Building a superpotential for the hyperbolic screened Coulomb potential, one function at a time

In the continuum in three dimensions, H = −½∇² + V(r) in atomic units, with V(r) = −0.1/sinh(0.1r). Bound the lowest level E with ℓ = 0 and with ℓ = 1 by factorizing H. Errors are relative to the binding energy.

Bounds are rounded outwards (lower ones down, upper ones up); bounds on L may have an extra margin. Errors come from the printed numbers, unless stated otherwise; those marked "under" are worst cases, rounded up.

For ℓ = 0 and any φ(r), let A = d/dr − 1/r + φ. On reduced radial functions H = ½A†A + L, where L = V + ½(φ′ + 2φ/r − φ²), so E ≥ inf L (Barta), as A†A ≥ 0. If the solution of Au = 0 has a finite norm and energy, it gives the upper bound ⟨L⟩. Maximizing inf L is a convex problem. Of 27 candidate terms, each step adds the one that does best and can be rounded and proved in interval arithmetic, with near ties going to the shorter formula. A few of the others, picked by rank, are compared with it, using unrounded and uncertified optima. The tables give each step's bounds, L at a few radii, and the time to round and prove the lower bound. Errors are measured from the middle of the node count's interval.

1. Alone, a constant leaves an error of 0.52%. Using 1/(5 + r) instead would make it 34 times as large, and using e^(−0.2r) instead would make it 41 times as large. With φ = 1, L = 1/r − 0.5 − 0.1/sinh(0.1r) ≥ −0.5001, tightest at r = 0 and ∞. Here u = r exp(−r).
2. Adding 1/(5 + r) removes 54% of the error. That gain would be 97% as large with e^(−0.2r), 29% with 1/r and under 1% with r e^(−r). With φ = 0.9985 + 0.02/(5 + r), L = 0.9985/r − 0.498501125 − 0.1/sinh(0.1r) + 0.02/(r(5 + r)) − 0.01997/(5 + r) − 0.0102/(5 + r)² ≥ −0.4987, tightest at r ≈ 1.0 and ∞. Here u = r (5 + r)^(−0.02) exp(−0.9985r).
3. Adding r/(25 + r²) removes 91% of the error. That gain would be 98% as large with r e^(−0.04r²), 78% with e^(−0.2r) and under 1% with 1/r. With φ = 0.994 + 0.0302/(5 + r) + 0.066r/(25 + r²), L = 0.994/r − 0.494018 − 0.1/sinh(0.1r) + 0.0302/(r(5 + r)) − 0.0300188/(5 + r) + 0.099/(25 + r²) − 0.065604r/(25 + r²) − 0.01555602/(5 + r)² − 0.0019932r/((5 + r)(25 + r²)) − 0.068178r²/(25 + r²)² ≥ −0.49762, tightest at r ≈ 1.7.
4. Adding e^(−0.2r) removes 45% of the error. That gain would be 97% as large with r e^(−0.25r²). With φ = 0.9975 + 0.1/(5 + r) + 0.043r/(25 + r²) − 0.01734e^(−0.2r), φ′ = −0.1/(5 + r)² − 0.043(5 + r)(r − 5)/(25 + r²)² + 0.003468e^(−0.2r) and L ≥ −0.497574, tightest at r ≈ 0.52 and 2.1.
5. Adding r e^(−0.5r) removes 96% of the error. That gain would be 98% as large with e^(−0.5r). With φ = 0.9975 + 0.393/(5 + r) − 0.0231r/(25 + r²) − 0.076084e^(−0.2r) + 0.003014r e^(−0.5r), φ′ = −0.393/(5 + r)² + 0.0231(5 + r)(r − 5)/(25 + r²)² + 0.0152168e^(−0.2r) + 0.001507(2 − r)e^(−0.5r) and L ≥ −0.4975204, tightest at r ≈ 0.40 and 1.5.

A validated node count gives −0.497518388 < E < −0.497518387.
step | lower | error | upper | error | L(0.2) | L(0.66) | L(1.3) | L(2.4) | L(5) | time
1 | −0.5001 | 0.52% | −0.4975144 | 0.00080% | −0.4997 | −0.4989 | −0.4978 | −0.4960 | −0.4919 | 10 ms
2 | −0.4987 | 0.24% | −0.4975165 | 0.00038% | −0.4907 | −0.4982 | −0.4985 | −0.4969 | −0.4924 | 30 ms
3 | −0.49762 | 0.020% | −0.49751815 | 0.000048% | −0.49757 | −0.49758 | −0.49760 | −0.49752 | −0.49496 | 0.1 s
4 | −0.497574 | 0.011% | −0.497518327 | 0.000012% | −0.497337 | −0.497566 | −0.497543 | −0.497559 | −0.49612 | 0.1 s
5 | −0.4975204 | 0.00040% | −0.4975183873 | under 2×10⁻⁷% | −0.4975076 | −0.4975186 | −0.4975199 | −0.4975183 | −0.4974748 | 0.2 s

Refitting without one term multiplies the final unrounded error by 59 (a constant), 38 (1/(5 + r)), 10 (r/(25 + r²)), 37 (e^(−0.2r)) and 28 (r e^(−0.5r)). At step 5 the dual optimum (uncertified), the lowest-energy distribution that these terms can't rule out, puts probabilities 0.23, 0.65 and 0.12 at r ≈ 0.43, 1.5 and 3.5. Its ⟨r⟩ ≈ 1.49 and ⟨V⟩ ≈ −1.00 compare with the true 1.50 and −1.00.

For ℓ = 1, L = V + ½(φ′ + 4φ/r − φ²).

1. Alone, a constant leaves an error of 6.7%. Using 1/(20 + r) instead would make it 1.5 times as large, and using e^(−0.05r) instead would make it 1.8 times as large. With φ = 0.5, L = 1/r − 0.125 − 0.1/sinh(0.1r) ≥ −0.125, tightest at r = 0 and ∞. Here u = r² exp(−0.5r).
2. Adding 1/(20 + r) removes 75% of the error. That gain would be 99% as large with e^(−0.05r). With φ = 0.487 + 0.6/(20 + r), L = 0.974/r − 0.1185845 − 0.1/sinh(0.1r) + 1.2/(r(20 + r)) − 0.2922/(20 + r) − 0.48/(20 + r)² ≥ −0.1191, tightest at r ≈ 3.9. Here u = r² (20 + r)^(−0.6) exp(−0.487r).
3. Adding r/(400 + r²) removes 99% of the error. That gain would be 99% as large with r e^(−0.0025r²). With φ = 0.484 + 0.327/(20 + r) + 1.472r/(400 + r²), L = 0.968/r − 0.117128 − 0.1/sinh(0.1r) + 0.654/(r(20 + r)) − 0.158268/(20 + r) + 3.68/(400 + r²) − 0.712448r/(400 + r²) − 0.2169645/(20 + r)² − 0.481344r/((20 + r)(400 + r²)) − 2.555392r²/(400 + r²)² ≥ −0.117185, tightest at r ≈ 6.0.

A validated node count gives −0.117161335 < E < −0.117161334.
step | lower | error | upper | error | L(1) | L(2.7) | L(4.5) | L(7) | L(10) | time
1 | −0.125 | 6.7% | −0.11704 | 0.10% | −0.1233 | −0.1205 | −0.1177 | −0.1140 | −0.1101 | 20 ms
2 | −0.1191 | 1.7% | −0.117130 | 0.027% | −0.1008 | −0.1180 | −0.1189 | −0.1164 | −0.1125 | 50 ms
3 | −0.117185 | 0.020% | −0.117161270 | 0.000055% | −0.117022 | −0.117181 | −0.117178 | −0.117176 | −0.116988 | 0.1 s

At step 3 the dual optimum (uncertified), the lowest-energy distribution that these terms can't rule out, puts probabilities 0.329 and 0.671 at r ≈ 2.25 and 6.05. Its ⟨r⟩ ≈ 4.80 and ⟨V⟩ ≈ −0.249 compare with the true 4.84 and −0.249.

These factorizations alone put the excitation energy between 0.380333 and 0.380360.